Two strictly correlated electrons in a dot of 16 squares

In the continuous plane, the density ρ is constant on unit squares, listed with their lowest corners: A (2,0) 0.1, B (3,0) 0.1, C (0,1) 0.1, D (1,1) 0.1, E (2,1) 0.1, F (1,2) 0.2, G (2,2) 0.2, H (3,2) 0.2, J (4,2) 0.1, K (1,3) 0.1, L (2,3) 0.2, M (3,3) 0.1, P (4,3) 0.1, Q (1,4) 0.1, R (2,4) 0.1, Y (3,4) 0.1. Pairs at distance d repel with w = 1/d. V is the least mean repulsion of any plan, a joint distribution of the 2 positions with density ρ.

Bounds on V are rounded outwards (lower ones down, upper ones up). Gaps come from the printed numbers.

With ∫rρ = (5.2, 5.4) and ∫r²ρ ≈ 33.333, the mean d² of a pair is at most 2(33.333 − 56.2/2) ≈ 10.47, which would need a fixed centre of mass. As w is falling and convex in d², V ≥ 0.309.

A plan on cell centres becomes a continuous one, with the same distances, when all particles slide together across their cells. This one gives V ≤ 0.365:
probability | cells | d² | repulsion, rounded
0.1 | AL | 9 | 0.333
0.1 | BL | 10 | 0.316
0.1 | CH | 10 | 0.316
0.1 | DM | 8 | 0.354
0.1 | ER | 9 | 0.333
0.1 | FJ | 9 | 0.333
0.1 | FP | 10 | 0.316
0.1 | GQ | 5 | 0.447
0.1 | GY | 5 | 0.447
0.1 | HK | 5 | 0.447

For a lower bound, take any plan and round each coordinate up or down at random, independently and without bias, to a mesh of spacing h. That adds a variance of h²/6 on average, so if w″ ≤ κ the repulsion rises by at most κh²/6 for each pair and axis, or κh²/3 in all. Lowering 1/d to (3c² − d²)/(2c³) for d < c makes κ = 2/c³. Whatever the plan, each cell's weight goes equally to its corners, giving node occupations m. So for any potential u on the nodes, the rounded plan costs at least the mesh bound, Σmu + min(repulsion − Σu), minimized over all their configurations. For h = 1 and c = 3, with an optimal u rounded:
y = 0, x = 2, 3, 4: m = 0.025, 0.05, 0.025; u = 0.037, 0.045, 0.017
y = 1, x = 0, 1, 2, 3, 4: m = 0.025, 0.05, 0.075, 0.075, 0.025; u = 0, 0.069, 0.111, 0.119, 0.08
y = 2, x = 0, 1, 2, 3, 4, 5: m = 0.025, 0.1, 0.15, 0.125, 0.075, 0.025; u = 0.037, 0.111, 0.186, 0.203, 0.132, 0.056
y = 3, x = 1, 2, 3, 4, 5: m = 0.075, 0.175, 0.175, 0.125, 0.05; u = 0.128, 0.204, 0.221, 0.149, 0.066
y = 4, x = 1, 2, 3, 4, 5: m = 0.05, 0.125, 0.125, 0.075, 0.025; u = 0.089, 0.142, 0.149, 0.11, 0.036
y = 5, x = 1, 2, 3, 4: m = 0.025, 0.05, 0.05, 0.025; u = 0.019, 0.057, 0.075, 0.036
Rounded down, Σmu is 0.2667 and the minimum is 0.0552, with particles at (3, 1) and (2, 4).

Finer meshes, with upper bounds from sliding plans across cells of side h (the best of which stands for V in gap/V), give
h | nodes | c | mesh bound | κh²/3, rounded up | V ≥ | V ≤ | gap/V | time
1 | 28 | 3 | 0.321 | 0.025 | 0.296 | 0.365 | 20% | 0.02 s
1/2 | 87 | 2.8 | 0.3336 | 0.0076 | 0.3260 | 0.3471 | 6.2% | 0.03 s
1/3 | 178 | 2.8 | 0.3353 | 0.0034 | 0.3319 | 0.3442 | 3.6% | 0.06 s
1/4 | 301 | 2.8 | 0.3358 | 0.0019 | 0.3339 | 0.3435 | 2.8% | 0.2 s
1/6 | 643 | 2.7 | 0.3381 | 0.0010 | 0.3371 | 0.3427 | 1.6% | 0.7 s
1/8 | 1113 | 2.7 | 0.3383 | 0.0006 | 0.3377 | 0.3425 | 1.4% | 2 s

Averages over the finest plan (uncertified):
one electron in | its partner's position | distance
A, around (2.5, 0.5) | (2.6, 3.6) | 3.1
B, around (3.5, 0.5) | (2.2, 3.3) | 3.1
C, around (0.5, 1.5) | (3.1, 2.9) | 3.0
D, around (1.5, 1.5) | (3.3, 3.8) | 3.0
E, around (2.5, 1.5) | (2.6, 4.4) | 2.9
F, around (1.5, 2.5) | (4.2, 3.1) | 2.9
G, around (2.5, 2.5) | (2.9, 3.5) | 2.8
H, around (3.5, 2.5) | (1.1, 3.2) | 2.8
J, around (4.5, 2.5) | (1.7, 2.9) | 2.9
K, around (1.5, 3.5) | (3.9, 2.1) | 2.8
L, around (2.5, 3.5) | (2.7, 0.6) | 3.1
M, around (3.5, 3.5) | (1.3, 1.7) | 3.0
P, around (4.5, 3.5) | (1.8, 2.5) | 2.9
Q, around (1.5, 4.5) | (3.1, 2.3) | 2.8
R, around (2.5, 4.5) | (2.6, 1.6) | 2.9
Y, around (3.5, 4.5) | (2.1, 2.0) | 2.9